A sum of squares for a compass model in a field on a tetrahedron

Each site has a spin ½ with Pauli matrices X, Y, Z, and a string is a product of these. Enclose the lowest eigenvalue E₀ of
  (a) H = Z₁Z₂ + Y₁Y₃ + X₁X₄ + X₂X₃ + Y₂Y₄ + Z₃Z₄ − 2X₁ − 2X₂ − 2X₃ − 2X₄ − 2Z₁ − 2Z₂ − 2Z₃ − 2Z₄
  (b) H = −2X₁X₂ − 3Z₁Z₃ − 2Y₁Y₄ − 2Y₂Y₃ − 3Z₂Z₄ − 2X₃X₄ − X₁ − X₂ − X₃ − X₄ − 2Z₁ − 2Z₂ − 2Z₃ − 2Z₄
  (c) H = −Z₁Z₂ − X₁X₃ − Y₁Y₄ − Y₂Y₃ − X₂X₄ − Z₃Z₄ − 2X₁ − 2X₂ − 2X₃ − 2X₄ − Z₁ − Z₂ − Z₃ − Z₄

Bounds are rounded outwards (lower ones down, upper ones up). Unless stated otherwise, percentages come from the rounded numbers as printed.

(a) Giving each term its own lowest eigenvalue, E₀ ≥ −22. The aim is to write the energy as a constant plus squares A†A, whose means cannot be negative. H is unchanged by the site permutations (1 2)(3 4) and (1 3)(2 4). Average the ground state over the group that these generate, and write ≃ between operators that then have equal means. Then H ≃ 2Z₁Z₂ + 2Y₁Y₃ + 2X₁X₄ − 8X₁ − 8Z₁. In A†A, two strings with real coefficients leave a cross term only if they commute, and a relative factor i reverses that. Take
  A₁ = 3 + Y₁Y₃ + X₂X₃ − 3X₃ − 2Z₃
    A₁² = 24 + 6Y₁Y₃ + 6X₂X₃ − 18X₃ − 12Z₃ − 6X₂ ≃ 24 + 6Y₁Y₃ + 6X₁X₄ − 24X₁ − 12Z₁
  A₂ = 1 + Z₁Z₂ − Z₁ − Z₂
    A₂² = 4 + 4Z₁Z₂ − 4Z₁ − 4Z₂ ≃ 4 + 4Z₁Z₂ − 8Z₁
Let W = 2A₁² + 3A₂², and compare it with the energy term by term:
operator | coefficient in W | in 6H
Z₁Z₂ | 3·4 = 12 | 12
Y₁Y₃ | 2·6 = 12 | 12
X₁X₄ | 2·6 = 12 | 12
X₁ | 2·(−24) = −48 | −48
Z₁ | 2·(−12) + 3·(−8) = −48 | −48
1 | 2·24 + 3·4 = 60 | 0
So 6H ≃ W − 60. As ⟨W⟩ ≥ 0, E₀ ≥ −10.

For an upper bound, take these blocks side by side (unnormalized, with Z = 1 on ↑):
  3|↑↑⟩ + |↑↓⟩ + |↓↑⟩ + |↓↓⟩ on sites 1 and 3, with ⟨X₁⟩ = ⟨Z₁⟩ = ⟨X₃⟩ = ⟨Z₃⟩ = 2/3, ⟨Y₁Y₃⟩ = −1/3
  3|↑↑⟩ + |↑↓⟩ + |↓↑⟩ + |↓↓⟩ on sites 2 and 4, with ⟨X₂⟩ = ⟨Z₂⟩ = ⟨X₄⟩ = ⟨Z₄⟩ = 2/3, ⟨Y₂Y₄⟩ = −1/3
A term's mean is the product of its parts' means in the blocks. This gives ⟨H⟩ = (2/3)·(2/3) − 1/3 + (2/3)·(2/3) + (2/3)·(2/3) − 1/3 + (2/3)·(2/3) − 2·(2/3) − 2·(2/3) − 2·(2/3) − 2·(2/3) − 2·(2/3) − 2·(2/3) − 2·(2/3) − 2·(2/3) = −86/9 ≤ −9.5555.

Hence −10 ≤ E₀ ≤ −9.5555, a gap of 4.7% of the trial energy's depth below the spectrum's mean (at 0). Numerically (uncertified) E₀ ≈ −9.7182, so the lower bound has 63% of the slack. Of the unrounded lower bound's slack in the ground state, in shares rounded to add up, the squares in turn hold 68%, 32%.

(b) Term by term, E₀ ≥ −26. Average as before. Then H ≃ −4X₁X₂ − 6Z₁Z₃ − 4Y₁Y₄ − 4X₁ − 8Z₁. Take
  A₁ = 9 − 3Z₁Z₃ − 2Y₂Y₃ − 2X₃X₄ − 2X₃ − 6Z₃
    A₁² = 138 − 54Z₁Z₃ − 36Y₂Y₃ − 36X₃X₄ − 36X₃ − 108Z₃ + 36Z₁ + 8X₄ ≃ 138 − 54Z₁Z₃ − 36Y₁Y₄ − 36X₁X₂ − 28X₁ − 72Z₁
Let W = A₁²:
operator | in W | in 9H
X₁X₂ | −36 | −36
Z₁Z₃ | −54 | −54
Y₁Y₄ | −36 | −36
X₁ | −28 | −36
Z₁ | −72 | −72
1 | 138 | 0
So 9H ≃ W − 138 − 8X₁. As ⟨W⟩ ≥ 0 and no string's mean exceeds 1 in size, E₀ ≥ (−138 − 8)/9 = −146/9 ≥ −16.2223.

For an upper bound, start from the state with Z₁ = Z₂ = Z₃ = Z₄ = 1. With c = cos θ and s = sin θ, U = exp(iθG/2) has U†PU = cP + i·sPG if P anticommutes with G. Apply U in turn for
  G = X₃Y₄, c₁ = 40/41, s₁ = −9/41
  G = X₁Y₂, c₂ = 40/41, s₂ = −9/41
  G = X₁Y₄, c₃ = 40/41, s₃ = 9/41
  G = X₂Y₃, c₄ = 40/41, s₄ = 9/41
Only products of the fixed strings have nonzero means in the starting state, so ⟨X₁X₂⟩ = −s₂ = 9/41, ⟨Z₁Z₃⟩ = ⟨Z₂Z₄⟩ = c₁c₂c₃c₄ = 2560000/2825761, ⟨Y₁Y₄⟩ = c₂s₃ = 360/1681, ⟨Y₂Y₃⟩ = c₂s₄ = 360/1681, ⟨X₃X₄⟩ = −s₁c₃c₄ − s₂s₃s₄ = 9/41, ⟨X₁⟩ = ⟨X₂⟩ = ⟨X₃⟩ = ⟨X₄⟩ = 0, ⟨Z₁⟩ = c₂c₃ = 1600/1681, ⟨Z₂⟩ = c₂c₄ = 1600/1681, ⟨Z₃⟩ = c₁c₄ = 1600/1681, ⟨Z₄⟩ = c₁c₃ = 1600/1681. This gives ⟨H⟩ = −2·(9/41) − 3·(2560000/2825761) − 2·(360/1681) − 2·(360/1681) − 3·(2560000/2825761) − 2·(9/41) − 2·(1600/1681) − 2·(1600/1681) − 2·(1600/1681) − 2·(1600/1681) ≤ −14.7849.

Hence −16.2223 ≤ E₀ ≤ −14.7849, a gap of 9.7% of the trial energy's depth below the spectrum's mean (at 0). Numerically E₀ ≈ −15.3832, so the lower bound has 58% of the slack.

(c) Term by term, E₀ ≥ −18. Average as before. Then H ≃ −2Z₁Z₂ − 2X₁X₃ − 2Y₁Y₄ − 8X₁ − 4Z₁. Take
  A₁ = 12 − 2Y₁Y₄ − 2X₂X₄ − 2Z₃Z₄ − 9X₄ − 5Z₄
    A₁² = 262 − 48Y₁Y₄ − 48X₂X₄ − 48Z₃Z₄ − 216X₄ − 120Z₄ + 36X₂ + 20Z₃ ≃ 262 − 48Y₁Y₄ − 48X₁X₃ − 48Z₁Z₂ − 180X₁ − 100Z₁
Let W = A₁²:
operator | in W | in 24H
Z₁Z₂ | −48 | −48
X₁X₃ | −48 | −48
Y₁Y₄ | −48 | −48
X₁ | −180 | −192
Z₁ | −100 | −96
1 | 262 | 0
So 24H ≃ W − 262 − 12X₁ + 4Z₁. Thus E₀ ≥ (−262 − 12 − 4)/24 = −139/12 ≥ −11.5834.

For an upper bound, take these blocks side by side:
  7|↑↑⟩ + 4|↑↓⟩ + 4|↓↑⟩ + 3|↓↓⟩ on sites 1 and 2, with ⟨X₁⟩ = ⟨X₂⟩ = 8/9, ⟨Y₁⟩ = ⟨Y₂⟩ = 0, ⟨Z₁⟩ = ⟨Z₂⟩ = 4/9, ⟨Z₁Z₂⟩ = 13/45
  7|↑↑⟩ + 4|↑↓⟩ + 4|↓↑⟩ + 3|↓↓⟩ on sites 3 and 4, with ⟨X₃⟩ = ⟨X₄⟩ = 8/9, ⟨Y₃⟩ = ⟨Y₄⟩ = 0, ⟨Z₃⟩ = ⟨Z₄⟩ = 4/9, ⟨Z₃Z₄⟩ = 13/45
This gives ⟨H⟩ = −13/45 − (8/9)·(8/9) − (8/9)·(8/9) − 13/45 − 2·(8/9) − 2·(8/9) − 2·(8/9) − 2·(8/9) − 4/9 − 4/9 − 4/9 − 4/9 = −4474/405 ≤ −11.0469.

Hence −11.5834 ≤ E₀ ≤ −11.0469, a gap of 4.9% of the trial energy's depth below the spectrum's mean (at 0). Numerically E₀ ≈ −11.2055, so the lower bound has 70% of the slack.